Two-electron density-matrix bounds for chlorine peroxide (ClOOCl), (6e, 6o)

The model geometry is C2, with these bond lengths in Å: Cl1–O1, Cl2–O2 1.78; O1–O2 1.31. Angle: Cl1–O1–O2 112°. Dihedral: Cl1–O1–O2–Cl2 −83°. H is the Coulomb Hamiltonian of 6 electrons in the 6 natural orbitals of a ¹A CASSCF/cc-pVDZ solution, with 22 inner orbitals (11 a, 11 b) kept full. This finite model is defined by its integrals in double precision, and its lower bounds say nothing about the continuum.

Orbitals (C2 labels; main atomic weights):
1 (a): σ(O1–O2); O 2p 97%
2 (a): σ(Cl–O); O 2p 57%, Cl 3p 41%
3 (b): σ(Cl–O); O 2p 54%, Cl 3p 45%
4 (b): σ*(Cl–O); Cl 3p 49%, O 2p 40%
5 (a): σ*(Cl–O); Cl 3p 51%, O 2p 38%
6 (b): σ*(O1–O2); O 2p 81%, O 2s 11%

The determinant Φ with occupations |222000⟩ lies at −1068.4698 hartree. E is H's lowest singlet eigenvalue, in millihartree (mEh) from there, and −E will be called the correlation energy. How closely does each positivity condition bound E, and what does it forbid?

Energy bounds are rounded outwards (lower ones down, upper ones up). The gaps and percentages that follow come from the printed numbers, and are rounded down where marked ≥.

⟨H⟩ is linear in the one- and two-electron density matrices (the moments), so its minimum under conditions that every state obeys is a lower bound, here certified in interval arithmetic. The minimizing moments are called the optimum. With annihilators a, occupations n = a†a and their total N, ⟨B†B⟩ ≥ 0 for any linear combination B of monomials aa (D), a†a† (Q) or a†a (G). For aaa (T1) or a†aa (T2), the three-electron terms cancel in ⟨B†B + BB†⟩ ≥ 0. The moments are spin-invariant, and obey the sum rules ⟨X(N − 6)⟩ = ⟨XS_z⟩ = 0 for X = 1 or a†a. So the 6 electrons form 6 singlet and 9 triplet pairs, as do the 6 holes. The 201 distinct moments fill blocks of these sizes.
operators | A | B
D, Q, spin 0 | 12 | 9
D, Q, spin 1 | 6 | 9
G, spin 0 | 18 | 18
G, spin 1 | 18 | 18
T1, spin 1/2 | 35 | 35
T1, spin 3/2 | 10 | 10
T2, spin 1/2 | 108 | 108
T2, spin 3/2 | 45 | 45

H couples Φ by V = 196 mEh to a function with occupations |211110⟩ that lies Δ = 1302 above it, so those two alone reach about Δ/2 − √(V² + Δ²/4) = −29. Full CI (92 ¹A functions) gives a state Ψ with the leading weights |222000⟩ 0.901, |211110⟩ 0.035, |022002⟩ 0.013, |220200⟩ 0.011, |202020⟩ 0.0099, |220020⟩ 0.0072 and occupations 1.957, 1.920, 1.918, 0.084, 0.079, 0.042. Ψ proves E ≤ −131.365 and is numerically exact, so a lower bound's gap to that is its own slack. Among cheaper upper bounds, CISD (30 functions) gives −123.4, CISDT (62 functions) gives −123.8 and CISDTQ (87 functions) gives −131.212.

In the ladder, Pauli caps each spin orbital at one electron. An eigenvalue is the least value of a condition's mean square over B with coefficients of norm 1, and the last column has those below −10⁻⁵ of the next two conditions, at each optimum.
conditions | E ≥ | gap | gap over −E | seconds | eigenvalues
D | −1601 | 1469.635 | 1119% | 0.02 | Q −2.0, G −5.9
D+Pauli | −1525 | 1393.635 | 1061% | 0.02 | Q −0.98, G −2.8
DQ | −592 | 460.635 | 351% | 0.02 | G −1.6, T1 −0.47
DG | −139.33 | 7.965 | 6.1% | 0.04 | Q −0.041, T1 −0.030
DQG | −137.78 | 6.415 | 4.9% | 0.05 | T1 −0.0064, T2 −0.011
DQG+T1 | −133.55 | 2.185 | 1.7% | 0.1 | T2 −0.0015
DQG+T2 | −131.897 | 0.532 | 0.40% | 0.5 | T1 −0.00002
DQG+T1+T2 | −131.891 | 0.526 | 0.40% | 0.6 | –

D alone lets orbital 3 [σ(Cl–O)] hold 2.61 electrons, and Pauli closes 5.2% of the D gap.

The D+Pauli optimum violates Q, for example on orbitals 2, 3 [σ(Cl–O)]. Take B₁ = a†₂↑a†₂↓ and B₂ = a†₃↑a†₃↓.
rounded mean of | Ψ | D+Pauli
B₁†B₁ = (1−n₂↑)(1−n₂↓) = 1 − n₂↑ − n₂↓ + n₂↑n₂↓ | 0.019 | 0.051
B₂†B₂ = (1−n₃↑)(1−n₃↓) = 1 − n₃↑ − n₃↓ + n₃↑n₃↓ | 0.020 | −0.089
B₁†B₂ = a₂↓a₂↑a†₃↑a†₃↓ = a†₃↑a†₃↓a₂↓a₂↑ | 0.018 | −0.898
The last column's −0.089 for B₂ is already impossible, and the cross term makes it worse. For B = B₁ + B₂, ⟨B†B⟩ = 0.051 − 0.089 − 2×0.898 = −1.834, against 0.075 in Ψ. In all, Q closes 67% of the D+Pauli gap. Imposing this 2×2 block alone gives E ≥ −1309, or 23% of the gain from Q. All of Q on these 2 orbitals gives E ≥ −1083, or 47% of that gain.

The DQ optimum violates G, for example on orbitals 1 [σ(O1–O2)], 2, 3 [σ(Cl–O)] and 6 [σ*(O1–O2)]. Take B₁ = a†₁↑a₆↑, B₂ = a†₃↑a₂↑ and B₃ = a†₃↓a₂↓.
rounded mean of | Ψ | DQ
B₁†B₁ = (1−n₁↑)n₆↑ = n₆↑ − n₁↑n₆↑ | 0.019 | 0.254
B₂†B₂ = n₂↑(1−n₃↑) = n₂↑ − n₂↑n₃↑ | 0.039 | 0.124
B₃†B₃ = n₂↓(1−n₃↓) = n₂↓ − n₂↓n₃↓ | 0.039 | 0.124
B₁†B₂ = a†₆↑a₁↑a†₃↑a₂↑ = −a†₃↑a†₆↑a₂↑a₁↑ | 0.000 | 0.206
B₁†B₃ = a†₆↑a₁↑a†₃↓a₂↓ = −a†₃↓a†₆↑a₂↓a₁↑ | 0.000 | 0.250
B₂†B₃ = a†₂↑a₃↑a†₃↓a₂↓ = −a†₂↑a†₃↓a₃↑a₂↓ | 0.018 | −0.145
For B = B₁ − B₂ − B₃, the last column gives ⟨B†B⟩ = 0.254 + 0.124 + 0.124 − 2×0.206 − 2×0.250 − 2×0.145 = −0.700, against 0.133 in Ψ. In all, G closes 99% of the DQ gap. Imposing this 3×3 block alone gives E ≥ −590, or 0.4% of the gain from G. All of G on these 4 orbitals gives E ≥ −470, or 27% of that gain.

The DG optimum violates Q, for example on orbitals 1 [σ(O1–O2)], 3 [σ(Cl–O)] and 4 [σ*(Cl–O)]. Take B₁ = a†₄↑a†₄↓, B₂ = a†₁↑a†₁↓ and B₃ = a†₃↑a†₃↓.
rounded mean of | Ψ | DG
B₁†B₁ = (1−n₄↑)(1−n₄↓) = 1 − n₄↑ − n₄↓ + n₄↑n₄↓ | 0.937 | 0.937
B₂†B₂ = (1−n₁↑)(1−n₁↓) = 1 − n₁↑ − n₁↓ + n₁↑n₁↓ | 0.017 | 0.020
B₃†B₃ = (1−n₃↑)(1−n₃↓) = 1 − n₃↑ − n₃↓ + n₃↑n₃↓ | 0.020 | 0.013
B₁†B₂ = a₄↓a₄↑a†₁↑a†₁↓ = a†₁↑a†₁↓a₄↓a₄↑ | −0.016 | −0.046
B₁†B₃ = a₄↓a₄↑a†₃↑a†₃↓ = a†₃↑a†₃↓a₄↓a₄↑ | −0.104 | −0.111
B₂†B₃ = a₁↓a₁↑a†₃↑a†₃↓ = a†₃↑a†₃↓a₁↓a₁↑ | 0.002 | −0.010
For B = B₁ + 3B₂ + 5B₃, the last column gives ⟨B†B⟩ = 0.937 + 9×0.020 + 25×0.013 − 6×0.046 − 10×0.111 − 30×0.010 = −0.244, against 0.514 in Ψ. In all, Q closes 19% of the DG gap. Imposing this 3×3 block alone gains next to nothing. All of Q on these 3 orbitals gains next to nothing.

The DQG optimum violates T1, for example on orbitals 1 [σ(O1–O2)], 2 [σ(Cl–O)], 4 [σ*(Cl–O)] and 6 [σ*(O1–O2)]. Take B₁ = a₆↓a₆↑a₂↑ and B₂ = a₆↑a₄↓a₁↑ (braces are anticommutators).
rounded mean of | Ψ | DQG
{B₁†, B₁} = n₂↑n₆↑n₆↓ + (1−n₂↑)(1−n₆↑)(1−n₆↓) = 1 − n₂↑ − n₆↑ − n₆↓ + n₂↑n₆↑ + n₂↑n₆↓ + n₆↑n₆↓ | 0.0496 | 0.0444
{B₂†, B₂} = n₁↑n₄↓n₆↑ + (1−n₁↑)(1−n₄↓)(1−n₆↑) | 0.0023 | 0.0002
{B₁†, B₂} = −[n₆↑ + (1−n₆↑)]a†₂↑a†₆↓a₄↓a₁↑ = −a†₂↑a†₆↓a₄↓a₁↑ | −0.0051 | −0.0109
In the last column the cross term's size exceeds the Cauchy–Schwarz limit √(0.0444×0.0002) = 0.0030. For B = B₁ + 3B₂, ⟨B†B + BB†⟩ = 0.0444 + 9×0.0002 − 6×0.0109 = −0.0192, against 0.0397 in Ψ. In all, T1 closes 66% of the DQG gap. Imposing this 2×2 block alone gives E ≥ −137.70, or 1.9% of the gain from T1. All of T1 on these 4 orbitals gives E ≥ −137.05, or 17% of that gain.

The DQG optimum violates T2, for example on orbitals 1 [σ(O1–O2)], 2 [σ(Cl–O)], 4 [σ*(Cl–O)] and 6 [σ*(O1–O2)]. Take B₁ = a†₂↓a₄↑a₁↑ and B₂ = a†₁↓a₆↑a₁↑.
rounded mean of | Ψ | DQG
{B₁†, B₁} = n₁↑(1−n₂↓)n₄↑ + (1−n₁↑)n₂↓(1−n₄↑) = n₂↓ − n₁↑n₂↓ + n₁↑n₄↑ − n₂↓n₄↑ | 0.0349 | 0.0265
{B₂†, B₂} = n₁↑(1−n₁↓)n₆↑ + (1−n₁↑)n₁↓(1−n₆↑) | 0.0014 | 0.0004
{B₁†, B₂} = −[n₁↑ + (1−n₁↑)]a†₁↓a†₄↑a₆↑a₂↓ = −a†₁↓a†₄↑a₆↑a₂↓ | −0.0051 | −0.0109
In the last column the cross term's size exceeds the Cauchy–Schwarz limit √(0.0265×0.0004) = 0.0033. For B = B₁ + 2B₂, ⟨B†B + BB†⟩ = 0.0265 + 4×0.0004 − 4×0.0109 = −0.0155, against 0.0201 in Ψ. In all, T2 closes 92% of the DQG gap. Imposing this 2×2 block alone gives E ≥ −137.45, or 5.6% of the gain from T2. All of T2 on these 4 orbitals gives E ≥ −136.05, or 29% of that gain.

T2 closes 76% of the DQG+T1 gap. Its eigenvalue −0.0015 at that optimum belongs to B = 0.59 n₆↑a₁↑ + 0.31 n₆↓a₁↑ − 0.31 a†₃↑a₆↑a₁↑ + 0.28 a†₆↓a₆↑a₁↓ − 0.18 n₁↓a₁↑ + …

The optima's moments, here and above, are uncertified. In this selection, n with no arrow counts both spins, and S is an orbital's spin.
rounded mean of | Ψ | DQG+T1+T2 | DQG+T1 | DQG | DQ
n₁ | 1.957 | 1.956 | 1.954 | 1.951 | 1.491
n₂ | 1.920 | 1.920 | 1.918 | 1.917 | 1.166
n₃ | 1.918 | 1.918 | 1.916 | 1.913 | 1.141
n₄ | 0.084 | 0.084 | 0.086 | 0.088 | 0.822
n₅ | 0.079 | 0.080 | 0.081 | 0.083 | 0.862
n₆ | 0.042 | 0.043 | 0.044 | 0.048 | 0.519
a†₆↑a†₆↓a₁↓a₁↑ | −0.118 | −0.119 | −0.120 | −0.124 | −0.197
a†₄↑a†₄↓a₃↓a₃↑ | −0.104 | −0.104 | −0.112 | −0.111 | −0.177
a†₅↑a†₅↓a₂↓a₂↑ | −0.100 | −0.101 | −0.108 | −0.105 | −0.179
S₂·S₃ | −0.026 | −0.027 | −0.028 | −0.029 | 0.218
S₄·S₅ | −0.026 | −0.026 | −0.027 | −0.027 | 0.202

So −131.891 ≤ E ≤ −131.365. CISD provably holds at least 123.4/137.78 ≥ 89.5% of the correlation energy by DQG, and 123.4/131.891 ≥ 93.5% by DQG+T1+T2.